⁴⁴Ti in the f7/2–p3/2–p1/2–f5/2 shell model with a Gaussian force, spin 6

⁴⁴Ti is modelled as two protons and two neutrons outside an inert ⁴⁰Ca core, in the finite basis of the orbits 0f7/2, 1p3/2, 1p1/2 and 0f5/2 at ε = 0, 2.1, 4 and 6.5 MeV. They interact only through the force v exp(−r₁₂²/(0.6 b)²), for oscillator orbitals of length b, with v = −72, −48, −12 and 30 MeV in triplet-even, singlet-even, triplet-odd and singlet-odd states. Bound E, the lowest of the 425 levels with spin I = 6.

Bounds are rounded outwards (lower ones down, upper ones up). Gaps come from the printed numbers, and each set of other percentages is rounded to sum to 100%, counting any unlisted rest.

Some diagonal elements of the interaction V, in MeV:
f7/2–f7/2, J = 0…7: −1.48, −0.89, −0.48, −0.54, −0.25, −0.61, −0.17, −1.36
f7/2–p3/2, J = 2…5: −0.43, −0.63, −0.09, −1.27 (T = 0) and −0.62, −0.08, −0.22, −0.07 (T = 1)
p3/2–p3/2, J = 0…3: −1.07, −0.84, −0.33, −1.24
Between J = 0 pairs in f7/2, p3/2, p1/2, f5/2, V ≈ [−1.48, −0.53, −0.36, −1.13; −0.53, −1.07, −0.70, −0.44; −0.36, −0.70, −0.58, −0.33; −1.13, −0.44, −0.33, −1.16].

Average over all determinants of protons (f7/2)², neutrons (f7/2)². Pair counts times means of the unrounded V, isospin 0 then 1, are 2.25·(−0.9313) + 3.75·(−0.2963) for f7/2–f7/2. With Σε = 0, this centroid, taken without regard to spin, is −3.21.

H is the sum over 6 pairs of V + (ε₁ + ε₂)/3, whose lowest eigenvalues, with their (J, T), are at least −2.864 (1, 0), −2.003 (0, 1), −1.428 (3, 0) and −1.360 (7, 0). So E ≥ 6·(−2.864) ≥ −17.19. By Yang's bound one pair state holds at most 4·38/(2·40) = 19/10 pairs, so filling the multiplets gives E ≥ (57/10)·(−2.864) + (3/10)·(−2.003) ≥ −16.93.

Minimizing ⟨H⟩ over two-body density matrices that obey necessary conditions gives a lower bound. Coupled to good angular momentum, the matrix has 195 entries, with ⟨I²⟩ = 42 (which fixes the spin only on average). D, Q and G require ⟨O†O⟩ ≥ 0 for O = aa, a†a† and a†a, and T1 and T2 require ⟨O†O + OO†⟩ ≥ 0 for a†a†a† and a†a†a, in blocks labelled by the rank and isospin of O. Where a row's optimum clearly violates a block not yet imposed, one is named.
conditions | blocks, largest size | E ≥ | gap | violated eigenvalue | time
D | 14, 8 | −13.44 | 264% | G(0, 1): −0.31 | 90 ms
DQ | 28, 8 | −13.44 | 264% | G(0, 1): −0.31 | 0.2 s
DG | 30, 13 | −8.13 | 75% | T2(3/2, 1/2): −0.065 | 0.3 s
DQG | 44, 13 | −8.13 | 75% | T2(3/2, 1/2): −0.065 | 0.5 s
+T1 | 63, 61 | −8.13 | 75% | T2(3/2, 1/2): −0.065 | 3 s
+T2 | 84, 183 | −7.56 | 55% | – | 51 s
From above, diagonalization (1,013 states, 80 ms) gives −6.02. So −7.56 ≤ E ≤ −6.02 MeV, with the lower bound from the +T2 row, whose own certificate isn't printed. Gaps to that upper bound are shares of 2.81 MeV, the trial state's gain below the centroid.

In the trial state, the DQG certificate's squares make up its gap of 2.11 MeV (G 75%, D 25%). Of its 16 G blocks, these matter most. Listed, from unrounded values, are the lowest eigenvalue at the DQ optimum, the MeV lost if the block is dropped, its squares' value in the trial state, and the main transitions in its leading square.
block | eigenvalue | loss | value | transitions
(0, 1) | −0.31 | 1.1 | 0.002 | 36% f5/2→f5/2, 33% f7/2→f7/2, 20% p3/2→p3/2
(1, 1) | −0.02 | 0.32 | 0.52 | 57% f5/2→f7/2, 13% f7/2→f7/2, 10% p1/2→p3/2
(5, 0) | −0.07 | 0.053 | 0.35 | 74% f5/2→f7/2, 13% f5/2→f5/2, 11% f7/2→f7/2
(3, 0) | −0.09 | 0.051 | 0.37 | 33% f7/2→f7/2, 28% f5/2→f5/2, 17% f5/2→f7/2
(1, 0) | −0.11 | 0.018 | 0.09 | 49% f5/2→f5/2, 35% f5/2→f7/2, 9% p1/2→p3/2
(2, 0) | −0.09 | 0.0096 | 0.12 | 32% f5/2→p1/2, 27% p3/2→f7/2, 21% p1/2→f5/2

The orbits' occupations (uncertified), and the number of pairs in the fullest J = 0 isotriplet:
optimum | f7/2 | p3/2 | p1/2 | f5/2 | pairs
DQ | 2.86 | 0.47 | 0.20 | 0.48 | <0.001
DQG | 3.61 | 0.22 | 0.05 | 0.12 | 1.74
+T1 | 3.61 | 0.22 | 0.05 | 0.12 | 1.74
+T2 | 3.64 | 0.19 | 0.04 | 0.13 | 1.25
diagonalization | 3.71 | 0.15 | 0.03 | 0.11 | 0.83

The lowest level of each of these spins, with the same H, has these two lower bounds and upper bound:
I | DQG | +T2 | E ≤
0 | −8.69 | −8.22 | −7.99
2 | −8.69 | −8.22 | −6.96
4 | −8.48 | −7.99 | −6.34
6 | −8.13 | −7.56 | −6.02
8 | −7.53 | −6.86 | −4.70
10 | −6.49 | −5.84 | −4.30
These figures can't order I = 2 or 4 against I = 0. Above the I = 0 level, I = 6 lies at 0.43 to 2.20, I = 8 lies at 1.13 to 3.52 and I = 10 lies at 2.15 to 3.92 MeV. A mixture of the I = 0 and 10 trial states has the same ⟨I²⟩ as I = 6 and an energy of at most −6.58, so no further positivity condition could lift that spin's bound above that energy.